Exactly solvable pieces for the SU(3) Heisenberg model on the stacked kagome lattice, J = (1, 1)

SU(3) spins, each with three colours, sit on the infinite stacked kagome lattice (identical layers directly above each other). Its 3D cell has three sites (A1 to A3), and A2(0,1,0) is A2 shifted by (0,1,0) cells. Each cell's nine bonds form two symmetry classes:
class 1, J₁ = 1: A1–A2, A1–A2(0,1,0), A1–A3, A1–A3(−1,1,0), A2–A3, A2–A3(−1,0,0) (in a layer, making sheets)
class 2, J₂ = 1: A1–A1(0,0,1), A2–A2(0,0,1), A3–A3(0,0,1) (between layers, making chains)
H = Σ J Pᵢⱼ counts each bond once, and Pᵢⱼ swaps two sites' colours. Bound the ground-state energy per site, e.

Decimal bounds are rounded outwards (lower ones down, upper ones up). Gaps and percentages come from the printed numbers.

Let pₖ be the mean of ⟨P⟩ over class k. The classes have 2 and 1 bonds per site, so e = 2p₁ + p₂. An operator inequality on a small piece, averaged over its symmetry copies, constrains p₁ and p₂ in any state. Minimizing e under such constraints gives a lower bound. A piece's sites are numbered as listed. The sum C of all swaps within a set equals Σ (column − row) over the boxes of its Young diagram, which has at most three rows, and subsets' diagrams combine by the Littlewood–Richardson rule. Diagrams are given by row lengths, in the order of the C terms.

Single bonds allow −1 ≤ p₁, p₂ ≤ 1, so e ≥ −3, with the optimum p = (−1, −1).

Stars.
(a) On the six-arm star {A1, A2, A3, A1(0,0,1), A1(0,0,−1), A2(0,1,0), A3(−1,1,0)}, P₁₂+P₁₃+P₁₄+P₁₅+P₁₆+P₁₇ = C(1…7) − C(2…7) has minimum −2, at [3,3,1] [3,3] (C = 1, 3), [4,2,1] [4,2] (C = 3, 5) and [5,1,1] [5,1] (C = 7, 9), and next −1. Its bonds 1–2, 1–3, 1–6, 1–7 (class 1) and 1–4, 1–5 (class 2) give 4p₁ + 2p₂ ≥ −2, which the last optimum's −6 violates.
By (a), e = (1/2)(4p₁ + 2p₂) ≥ −1, now at p = (0, −1).

Simplices gain nothing, as p = (0, −1) still satisfies the one inequality kept for these pieces: 3p₁ ≥ −3, from equal weights on the triangle {A1, A2, A3}.

Complete multipartite pieces.
(b) On the square {A1, A2(0,0,1), A2, A1(0,0,1)} (opposite corners first), P₁₃+P₁₄+P₂₃+P₂₄ = C(1…4) − C(3,4) − C(1,2) has minimum −2, at [2,1,1] [2] [1,1] (C = −2, 1, −1) and [2,2] [2] [2] (C = 0, 1, 1), up to swapping like groups of sites, and next 0, for example at [2,1,1] [1,1] [1,1] (C = −2, −1, −1). Its bonds 1–3, 2–4 (class 1) and 1–4, 2–3 (class 2) give 2p₁ + 2p₂ ≥ −2, which the last optimum's −2 just meets.
They gain nothing, as p = (0, −1) still satisfies the one inequality kept for these pieces.

Pieces with weighted inner bonds gain nothing, as p = (0, −1) still satisfies all 5 inequalities kept for these pieces, which aren't listed here.

Trial states give upper bounds.
A group of n sites, antisymmetrized in n colours, has P = −1 inside. Between groups of n and m sites with s colours in common, ⟨P⟩ = s/(nm).
Colour {A1, A2} with 1,2, {A3} with 3, {A1(0,0,1), A3(0,0,1)} with 1,2 and {A2(0,0,1)} with 3, and repeat by (1,0,0), (0,1,1) and (0,0,2). Then p₁ = (2 × (−1) + 8 × 0 + 2 × 1/2)/12 = −1/12 and p₂ = (4 × 0 + 2 × 1/2)/6 = 1/6, so e ≤ 0.
Colour {A1, A2, A3} with 1,2,3, and repeat in every cell. Then p₁ = (3 × (−1) + 3 × 1/3)/6 = −1/3 and p₂ = 1/3, so e ≤ −1/3 < −0.3333.
Random colours have e = 1, and the second state gains 4/3 on that.

Each row keeps the pieces above it, except in the last column. Gaps run from the exact fractions above to the −1/3 of the second state, relative to that gain.
pieces added | inequalities kept for these pieces (the strongest for each left side) | e ≥ | gap | e ≥ from these and single bonds
single bonds | 4 | −3.0000 | 200% | −3.0000
stars | 6 | −1.0000 | 50% | −1.0000
simplices | 1 | −1.0000 | 50% | −3.0000
complete multipartite pieces | 1 | −1.0000 | 50% | −2.0000
pieces with weighted inner bonds | 5 | −1.0000 | 50% | −3.0000
The last column also rests on:
  for complete multipartite pieces, e = p₁ + (1/2)(2p₁ + 2p₂) ≥ −1 − 1 = −2
Of the inequalities kept in all rows together, ten aren't printed above, as no bound in the table needs them.

So −1.0000 ≤ e ≤ −0.3333. With e ≤ −1/3, single bonds and the lettered inequalities force p₁ ≤ 0.334.

Varying J₂ alone also uses:
  4p₁ ≥ −2, from equal weights on the four-arm star {A1, A2, A3, A2(0,1,0), A3(−1,1,0)}
The bound is then a broken line:
J₂ | optimal p | e ≥
0 to 1 | (−1/2, 0) | −1
1 to 2 | (0, −1) | −J₂